3-state Potts model on the checkerboard lattice, with J₁, J₂, J₂′, J₄ and J₅′

The infinite checkerboard lattice consists of the integer points (x, y) with x + y odd, with metric R² = x² + y². Only symmetries that also keep the grid of points with x and y both even count. Each site has one of 3 colours s, and H = Σ J δ(sᵢ, sⱼ), counting each pair once, with couplings labelled by symmetry class.

class | R² | example | pairs per site
1 | 2 | (1,0) to (0,1) | 2
2 | 4 | (−1,0) to (1,0) | 1
2′ | 4 | (0,1) to (2,1) | 1
4 | 10 | (3,0) to (0,1) | 4
5′ | 16 | (0,1) to (4,1) | 1

Bound the ground-state energy per site, E₀, for (J₁, J₂, J₂′, J₄, J₅′) = (12, −6, 13, −4, 7), (−5, 5, 3, −2, 3), (−8, 5, −7, 2, 7), (6, 3, −2, −1, 1), (6, 3, −3, 1, 5) and (4, −2, −1, 1, 1).

With spatial averages P = ⟨δ(sᵢ, sⱼ)⟩, the energy per site is E = 2J₁P₁ + J₂P₂ + J₂′P₂′ + 4J₄P₄ + J₅′P₅′. An inequality that holds in every state of a small cluster can be averaged over all the cluster's symmetry images. That makes it a linear constraint on these moments in any configuration, periodic or not. Below, a, b, c, … are the values on a cluster's sites, in order, and brackets give the classes of their pairs. Each step adds a constraint that the last optimum violates, and minimizes E again. The steps were picked from a wider search, with the final certificate known.

For (12, −6, 13, −4, 7), E = 24P₁ − 6P₂ + 13P₂′ − 16P₄ + 7P₅′. Term by term, E ≥ −22 at the moments (P₁, P₂, P₂′, P₄, P₅′) = (0, 1, 0, 1, 0).
On the triangle a (1,0), b (−2,1), c (1,2) [ac in class 2′; ab, bc in 4], weights 1, −1, 1 give ⟨Σ N²⟩ = 3 + 2P₂′ − 4P₄ ≥ 1, or L₁ = 1 + P₂′ − 2P₄ ≥ 0. Here N is the total weight of the sites of one colour, and 3 integers with a given sum have the least Σ N² when as equal as possible. It was −1 at the last optimum; now linear programming gives E ≥ −14 at (0, 1, 0, 1/2, 0).
On the triangle a (1,0), b (3,0), c (0,1) [ac in 1; ab in 2; bc in 4], weights 1, −1, 1 give ⟨Σ N²⟩ = 3 + 2P₁ − 2P₂ − 2P₄ ≥ 1, or L₂ = 1 + P₁ − P₂ − P₄ ≥ 0. It was −1/2; now E ≥ −11 at (0, 1/2, 0, 1/2, 0).
On the square a (1,0), b (0,1), c (2,1), d (1,2) [ab, ac, bd, cd in 1; ad, bc in 2′], unit weights give ⟨Σ N²⟩ = 4 + 8P₁ + 4P₂′ ≥ 4+1+1, or L₃ = −1 + 4P₁ + 2P₂′ ≥ 0. It was −1; now E ≥ −7 at (0, 1/4, 1/2, 3/4, 0).
On a (0,−1), b (1,0), c (3,0), d (0,1) [ab, bd in 1; ad, bc in 2; ac, cd in 4], weights 1, 1, −1, 1 give ⟨Σ N²⟩ = 4 + 4P₁ − 4P₄ ≥ 1+1, or L₄ = 1 + 2P₁ − 2P₄ ≥ 0. It was −1/2; now E ≥ −27/4 at (1/8, 1/2, 1/4, 5/8, 0).
The certificate is E + 27/4 = (9/2)L₁ + 6L₂ + (17/4)L₃ + (1/2)L₄ + 7P₅′, in which no term is negative. From above, a search of periodic cells suggests colour 1 at (1,−2), (0,1), (3,2), (0,3); colour 2 at (2,−1), (−1,0), (2,1), (1,4); otherwise colour 3, with periods (4,4), (4,−4) (16-site 2√2×2√2 cell). Per cell 4 of 32, 8 of 16, 4 of 16, 40 of 64 and 0 of 16 pairs are alike, which matches the optimum, so E₀ = −27/4.
Relative to the ordering energy (a uniformly random configuration’s energy minus this one’s), 22/3 + 27/4 = 169/12, the gap went 108%, 51%, 30%, 1.8%, 0, and dropping one constraint reopens it to 16% (L₁), 21% (L₂), 30% (L₃) or 1.8% (L₄). For general couplings the multipliers are (J₂′ − J₁ − 2J₄)/2 on L₁, −J₂ on L₂, (J₁ + J₂′ + 2J₄)/4 on L₃, (J₁ + J₂ − J₂′ − 2J₄)/2 on L₄ and J₅′ on P₅′. Varying J₅′ alone, the proof holds for J₅′ ≥ 0.

For (−5, 5, 3, −2, 3), E = −10P₁ + 5P₂ + 3P₂′ − 8P₄ + 3P₅′. With L₁ to L₄, E ≥ −15 at (1, 0, 1, 1, 0).
On (−1,0), (1,0), (0,1) [ac, bc in 1; ab in 2], weights 1, 1, −1 give ⟨Σ N²⟩ = 3 − 4P₁ + 2P₂ ≥ 1, or L₅ = 1 − 2P₁ + P₂ ≥ 0. It was −1; now E ≥ −10 at (1, 1, 1, 1, 0).
On (1,0), (0,1), (4,1) [ab in 1; ac in 4; bc in 5′], weights −1, 1, 1 give ⟨Σ N²⟩ = 3 − 2P₁ − 2P₄ + 2P₅′ ≥ 1, or L₆ = 1 − P₁ − P₄ + P₅′ ≥ 0. It was −1; now E ≥ −9 at (1/2, 0, 0, 1/2, 0).
On a (1,0), b (−2,1), c (0,1), d (2,1) [ac, ad in 1; bc, cd in 2′; ab in 4; bd in 5′], weights −1, 1, 1, 1 give ⟨Σ N²⟩ = 4 − 4P₁ + 4P₂′ − 2P₄ + 2P₅′ ≥ 1+1, or L₇ = 1 − 2P₁ + 2P₂′ − P₄ + P₅′ ≥ 0. It was −1/2; now E ≥ −71/8 at (1/2, 0, 1/4, 5/8, 1/8).
On (0,−1), (3,0), (0,1) [ac in 2; ab, bc in 4], weights 1, −1, 1 give ⟨Σ N²⟩ = 3 + 2P₂ − 4P₄ ≥ 1, or L₈ = 1 + P₂ − 2P₄ ≥ 0. It was −1/4; now E ≥ −25/3 at (2/3, 1/3, 1/3, 2/3, 1/3).
On a (−1,0), b (1,0), c (−2,1), d (0,1), e (2,1) [ac, ad, bd, be in 1; ab in 2; cd, de in 2′; ae, bc in 4; ce in 5′], weights −1, −1, 1, 1, 1 give ⟨Σ N²⟩ = 5 − 8P₁ + 2P₂ + 4P₂′ − 4P₄ + 2P₅′ ≥ 1, or L₉ = 2 − 4P₁ + P₂ + 2P₂′ − 2P₄ + P₅′ ≥ 0. It was −2/3; now E ≥ −15/2 at (1/2, 0, 1/2, 1/2, 0).
The certificate is E + 15/2 = (3/2)L₅ + L₆ + 2L₈ + (3/2)L₉ + (1/2)P₅′. Take colour 1 at (−1,−2), (3,−2), (−2,−1), (4,−1), (1,0), (5,0), (0,1), (2,1), (1,2), (5,2), (−2,3), (4,3), (−1,4), (3,4), (0,5), (2,5); otherwise colour 2, with periods (8,0), (0,8) (32-site 4×4 cell). Per cell 32 of 64, 0 of 32, 16 of 32, 64 of 128 and 0 of 32 pairs are alike, which matches the optimum, so E₀ = −15/2.
Relative to the ordering energy, −7/3 + 15/2 = 31/6, the gap went 145%, 48%, 29%, 27%, 16%, 0, and dropping one constraint reopens it to 16% (L₅), 9.7% (L₆), 23% (L₈) or 16% (L₉). The simpler choice of colour 1 everywhere has moments (1, 1, 1, 1, 1), so the certificate's nonzero term is P₅′ = 1, and it lies (1/2)·1 = 1/2 above the lower bound.

For (−8, 5, −7, 2, 7), E = −16P₁ + 5P₂ − 7P₂′ + 8P₄ + 7P₅′. With L₁ to L₉, E ≥ −18 at (1, 1, 1, 0, 0).
On (1,0), (−2,1), (0,1) [ac in 1; bc in 2′; ab in 4], weights 1, 1, −1 give ⟨Σ N²⟩ = 3 − 2P₁ − 2P₂′ + 2P₄ ≥ 1, or L₁₀ = 1 − P₁ − P₂′ + P₄ ≥ 0. It was −1; now E ≥ −23/2 at (1/2, 0, 1/2, 0, 0).
On a (0,−1), b (3,0), c (0,1), d (2,1), e (1,2) [bd, ce, de in 1; ac in 2; cd in 2′; ad, be in a further class 3, with R² = 8; ab, ae, bc in 4], weights 2, 2, 1, −1, 1 give ⟨Σ N²⟩ = 11 − 4P₁ + 4P₂ − 2P₂′ + 16P₄ ≥ 4+4+1, or L₁₁ = 1 − 2P₁ + 2P₂ − P₂′ + 8P₄ ≥ 0. It was −1/2; now E ≥ −80/7 at (1/2, 0, 4/7, 1/14, 0).
On (−2,1), (0,1), (2,1) [ab, bc in 2′; ac in 5′], weights 1, −1, 1 give ⟨Σ N²⟩ = 3 − 4P₂′ + 2P₅′ ≥ 1, or L₁₂ = 1 − 2P₂′ + P₅′ ≥ 0. It was −1/7; now E ≥ −57/5 at (11/20, 1/10, 1/2, 1/20, 0).
On a (0,−1), b (2,−1), c (−1,0), d (1,0), e (0,1), f (2,1), g (1,2) [ac, ad, bd, ce, de, df, eg, fg in 1; ae, bf, cd in 2; ab, dg, ef in 2′; af, be, cg in 3; ag, bc, bg, cf in 4], weights −1, 1, 2, 1, −1, 1, 1 give ⟨Σ N²⟩ = 10 − 8P₁ + 8P₂ − 2P₂′ + 8P₄ ≥ 4+1+1, or L₁₃ = 2 − 4P₁ + 4P₂ − P₂′ + 4P₄ ≥ 0. It was −1/10; now E ≥ −148/13 at (15/26, 2/13, 6/13, 1/26, 0).
On the sites of L₄, weights 1, −1, 1, 1 give ⟨Σ N²⟩ = 4 − 4P₁ + 4P₄ ≥ 1+1, or L₁₄ = 1 − 2P₁ + 2P₄ ≥ 0. It was −1/13; now E ≥ −91/8 at (9/16, 1/8, 1/2, 1/16, 0).
On a (1,−2), b (1,0), c (0,1), d (4,1), e (1,2), with [ab] for δ(a, b), add these lines, whose means follow the arrows:
  [ce] − [bc] → 0, in class 1
  −[be] − 2[ab] → −3P₂′
  2[ac] + [bd] + [de] → 4P₄
  2[ae] + [cd] → 3P₅′
Over 3⁵ states the least sum is −1, so L₁₅ = 1 − 3P₂′ + 4P₄ + 3P₅′ ≥ 0. It was −1/4; now E ≥ −45/4 at (5/8, 1/4, 1/2, 1/8, 0).
The certificate is E + 45/4 = 5L₅ + (11/2)L₁₀ + (1/4)L₁₄ + (1/2)L₁₅ + (11/2)P₅′. Take colour 1 at (1,0), (0,1), (2,1), (1,2); colour 2 at (2,−1), (3,0), (−1,2), (0,3); otherwise colour 3, with periods (4,4), (4,−4) (16-site 2√2×2√2 cell). Per cell 20 of 32, 4 of 16, 8 of 16, 8 of 64 and 0 of 16 pairs are alike, which matches the optimum, so E₀ = −45/4.
Relative to the ordering energy, −1 + 45/4 = 41/4, the gap went 66%, 2.4%, 1.7%, 1.5%, 1.3%, 1.2%, 0, and dropping one constraint reopens it to 11% (L₅), 0.81% (L₁₄) or 1.2% (L₁₅). Dropping just L₁₀ costs nothing. As P₄ = 1/8 − (3/4)L₁₀ + (3/8)L₁₄ + (1/4)L₁₅ − (3/4)P₅′, any configuration within ε of E₀ has 1/8 − (3/22)ε ≤ P₄ ≤ 1/8 + (3/2)ε.

For (6, 3, −2, −1, 1), E = 12P₁ + 3P₂ − 2P₂′ − 4P₄ + P₅′. With L₁ to L₁₅, E ≥ −3 at (0, 0, 1, 1/2, 1).
On the sites of L₁₀, weights 1, −1, 1 give ⟨Σ N²⟩ = 3 + 2P₁ − 2P₂′ − 2P₄ ≥ 1, or L₁₆ = 1 + P₁ − P₂′ − P₄ ≥ 0. It was −1/2, but (0, 0, 1/2, 1/2, 0) still reaches −3.
On the square a (0,−1), b (−1,0), c (1,0), d (0,1) [ab, ac, bd, cd in 1; ad, bc in 2], unit weights give ⟨Σ N²⟩ = 4 + 8P₁ + 4P₂ ≥ 4+1+1, or L₁₇ = −1 + 4P₁ + 2P₂ ≥ 0. It was −1; now E ≥ −3/2 at (0, 1/2, 1/2, 1/2, 0).
On a (1,0), b (−2,1), c (0,1), d (2,1), e (1,2), add:
  2([ac] + [ce]) + [ad] + [de] → 6P₁
  [ae] − 2[bc] → −P₂′
  −([ab] + [be]) → −2P₄
  [bd] → P₅′
Over 3⁵ states the least sum is −1, so L₁₈ = 1 + 6P₁ − P₂′ − 2P₄ + P₅′ ≥ 0. It was −1/2; now E ≥ −5/4 at (1/8, 1/4, 1/2, 5/8, 0).
The certificate is E + 5/4 = (3/4)L₄ + (3/2)L₁₆ + (3/2)L₁₇ + (1/2)L₁₈ + (1/2)P₅′. Take colour 1 at (3,0), (−2,1), (0,1), (3,2); colour 2 at (1,−2), (1,0), (0,3), (2,3); otherwise colour 3, with periods (4,4), (4,−4) (16-site 2√2×2√2 cell). Per cell 4 of 32, 4 of 16, 8 of 16, 40 of 64 and 0 of 16 pairs are alike, which matches the optimum, so E₀ = −5/4.
Relative to the ordering energy, 10/3 + 5/4 = 55/12, the gap went 38%, 38%, 5.5%, 0, and dropping one constraint reopens it to 5.5% (L₁₆), 27% (L₁₇) or 5.5% (L₁₈). Dropping just L₄ costs nothing. For general couplings the multipliers are (J₂ + 2J₂′ − J₁ − 10J₄)/4 on L₄, (J₂ − J₁ − 2J₂′ − 2J₄)/2 on L₁₆, J₂/2 on L₁₇, (J₁ − J₂ + 2J₄)/2 on L₁₈ and (J₂ + 2J₅′ − J₁ − 2J₄)/2 on P₅′. Varying J₄ alone, the proof holds for −3/2 ≤ J₄ ≤ −7/10.

For (6, 3, −3, 1, 5), E = 12P₁ + 3P₂ − 3P₂′ + 4P₄ + 5P₅′. With L₁ to L₁₈, E ≥ 1/2 at (0, 1/2, 1/2, 1/8, 0).
On a (1,0), b (0,1), c (4,1), d (1,2) [ab, bd in 1; ad in 2′; ac, cd in 4; bc in 5′], unit weights give ⟨Σ N²⟩ = 4 + 4P₁ + 2P₂′ + 4P₄ + 2P₅′ ≥ 4+1+1, or L₁₉ = −1 + 2P₁ + P₂′ + 2P₄ + P₅′ ≥ 0. It was −1/4; now E ≥ 1 at (0, 1/2, 1/2, 1/4, 0).
The certificate is E − 1 = (5/2)L₁₂ + (3/2)L₁₇ + 2L₁₉ + 2P₁ + (1/2)P₅′. Take colour 1 where 5x + y ≡ 1, 3 mod 12; colour 2 for 5, 7; otherwise colour 3 (12-site cell). Per cell 0 of 24, 6 of 12, 6 of 12, 12 of 48 and 0 of 12 pairs are alike, which matches the optimum, so E₀ = 1.
Relative to the ordering energy, 7 − 1 = 6, the gap went 8.3%, 0, and dropping one constraint reopens it to 8.3% (L₁₂), 25% (L₁₇) or 8.3% (L₁₉). As P₂ = 1/2 + (1/2)L₁₇ − 2P₁, any configuration within ε of E₀ has 1/2 − ε ≤ P₂ ≤ 1/2 + (1/3)ε.

For (4, −2, −1, 1, 1), E = 8P₁ − 2P₂ − P₂′ + 4P₄ + P₅′. With L₁ to L₁₉, E ≥ −7/3 at (0, 1, 2/3, 0, 1/3).
On a (1,0), b (0,1), c (4,1), d (1,4) [ab in 1; ac, bd in 4; ad, bc in 5′; cd in a further class 6, with R² = 18], unit weights give ⟨Σ N²⟩ = 4 + 2P₁ + 4P₄ + 4P₅′ + 2P₆ ≥ 4+1+1, or −1 + P₁ + 2P₄ + 2P₅′ + P₆ ≥ 0. On a (3,0), b (0,1), c (4,1), d (0,3) [ac in 1; bd in 2; ab in 4; bc in 5′; ad in 6; cd in a further class 7′, with R² = 20], weights 1, 1, 1, −1 give ⟨Σ N²⟩ = 4 + 2P₁ − 2P₂ + 2P₄ + 2P₅′ − 2P₆ − 2P₇′ ≥ 1+1, or 1 + P₁ − P₂ + P₄ + P₅′ − P₆ − P₇′ ≥ 0. On the square a (3,0), b (0,1), c (4,3), d (1,4) [ab, ac, bd, cd in 4; ad, bc in 7′], unit weights give ⟨Σ N²⟩ = 4 + 8P₄ + 4P₇′ ≥ 4+1+1, or −1 + 4P₄ + 2P₇′ ≥ 0. Adding these three with weights 2, 2 and 1 cancels P₆ and P₇′ and leaves L₂₀ = −1 + 4P₁ − 2P₂ + 10P₄ + 6P₅′ ≥ 0. It was −1; now E ≥ −9/4 at (0, 1, 3/4, 0, 1/2).
The certificate is E + 9/4 = (1/2)L₁₂ + (1/12)L₂₀ + (23/3)P₁ + (11/6)(1 − P₂) + (19/6)P₄. Take colour 1 where y ≡ 0, 2 mod 8; colour 2 for 4, 6; otherwise colour 3 (8-site cell). Per cell 0 of 16, 8 of 8, 6 of 8, 0 of 32 and 4 of 8 pairs are alike, which matches the optimum, so E₀ = −9/4.
Relative to the ordering energy, 10/3 + 9/4 = 67/12, the gap went 1.5%, 0, and dropping one constraint reopens it to 1.5% (L₁₂) or 1.5% (L₂₀). For general couplings the multipliers are −J₂′/2 on L₁₂, (J₂′ + 2J₅′)/12 on L₂₀, (6J₁ − J₂′ − 2J₅′)/3 on P₁, (−6J₂ − J₂′ − 2J₅′)/6 on (1 − P₂) and (24J₄ − 5J₂′ − 10J₅′)/6 on P₄. Varying J₂ alone, the proof holds for J₂ ≤ −1/6.

The searches whose results were kept took 0.5 s.